Ground state of 6 logarithmic charges on the half-line x > −6 beside 2 fixed charges

6 classical unit charges move on the half-line x > −6, with the pair energy −ln|x − x′|. Each also has the energy U(x) = (1/2)x − (3/2) ln|x + 6| − (1/2) ln|x|, from a uniform field, a charge 3/2 fixed at −6 and a charge 1/2 fixed at 0. Find the lowest energy E₀, and how many charges lie on each side of 0.

Bounds, including the cost of any other n, are rounded outwards (lower ones down, upper ones up). Gaps come from the printed bounds.

With the order fixed, and the number n of charges left of 0, every term is convex, so the energy lies above its tangent plane and a stationary point is that sector's minimum. Following Stieltjes, let y = Π(x − x_i). The force on x_i from the other mobile charges is y″/(2y′), and must equal U′ = 1/2 − (3/2)/(x + 6) − (1/2)/x. So (x² + 6x)y″ + (−x² − 2x + 6)y′ vanishes at all 6 zeros of y, and is a multiple of y. The leading power fixes the factor as −6x + λ, with λ still free.

Moving −6xy to the left leaves a tridiagonal eigenvalue problem for λ:
1 ↦ 6x
x ↦ 5x² − 2x + 6
x² ↦ 4x³ − 2x² + 24x
x³ ↦ 3x⁴ + 54x²
x⁴ ↦ 2x⁵ + 4x⁴ + 96x³
x⁵ ↦ x⁶ + 10x⁵ + 150x⁴
x⁶ ↦ 18x⁶ + 216x⁵
The leading minors of λ minus this matrix, by the three-term recursion, are
λ
λ² + 2λ − 36
λ³ + 4λ² − 152λ − 72
λ⁴ + 4λ³ − 368λ² − 504λ + 7776
λ⁵ − 672λ³ − 184λ² + 53568λ − 10368
λ⁶ − 10λ⁵ − 972λ⁴ + 5336λ³ + 165808λ² − 394848λ − 2229120
λ⁷ − 28λ⁶ − 1008λ⁵ + 22832λ⁴ + 214912λ³ − 3339648λ² − 6692544λ + 42363648

The last has 7 real roots. Each gives a y with a different n, as isolating its zeros in interval arithmetic shows, so every sector is covered. Σx and E use the unrounded zeros.
λ | Σx | zeros | n | E, at least
−25.892 | 43.892 | 0.315, 1.626, 3.926, 7.278, 11.956, 18.79 | 0 | −32.8937
−14.059 | 32.059 | −4.687, 0.543, 2.571, 5.838, 10.486, 17.308 | 1 | −38.6050
−4.355 | 22.355 | −5.039, −3.307, 1.207, 4.435, 9.107, 15.951 | 2 | −41.3625
2.98 | 15.02 | −5.194, −3.813, −1.794, 3.11, 7.901, 14.809 | 3 | −41.928425
11.234 | 6.766 | −5.316, −4.17, −2.571, −0.775, 6.247, 13.351 | 4 | −40.6104
22.316 | −4.316 | −5.429, −4.487, −3.193, −1.698, −0.4, 10.892 | 5 | −36.8626
35.776 | −17.776 | −5.524, −4.743, −3.675, −2.418, −1.167, −0.248 | 6 | −30.0059
Each sector attains its E, so −41.928425 ≤ E₀ ≤ −41.928424, with n = 3. Any other n costs at least 0.56 more. For n = 3, y ≈ x⁶ − 15.02x⁵ − 55.28x⁴ + 769.8x³ + 1900x² − 6421x − 12930.

Cluster bounds, for comparison. Averaging over all subsets of m charges, E is 30/(m(m − 1)) times the mean energy of a subset in the weaker field tU, with t = (m − 1)/5. The same equation gives a subset's minimum. The last column is the gap per pair, relative to the unit coupling.
m | t | best positions | minimum | factor | lower bound | gap
2 | 1/5 | −4.446, 9.715 | −3.45879 | 15 | −51.882 | 66%
3 | 2/5 | −4.642, 2.418, 12.878 | −9.25390 | 5 | −46.270 | 29%
4 | 3/5 | −5.008, −2.414, 4.326, 13.253 | −17.76079 | 5/2 | −44.402 | 16%
5 | 4/5 | −5.033, −2.987, 2.081, 7.085, 14.788 | −28.54594 | 3/2 | −42.819 | 5.9%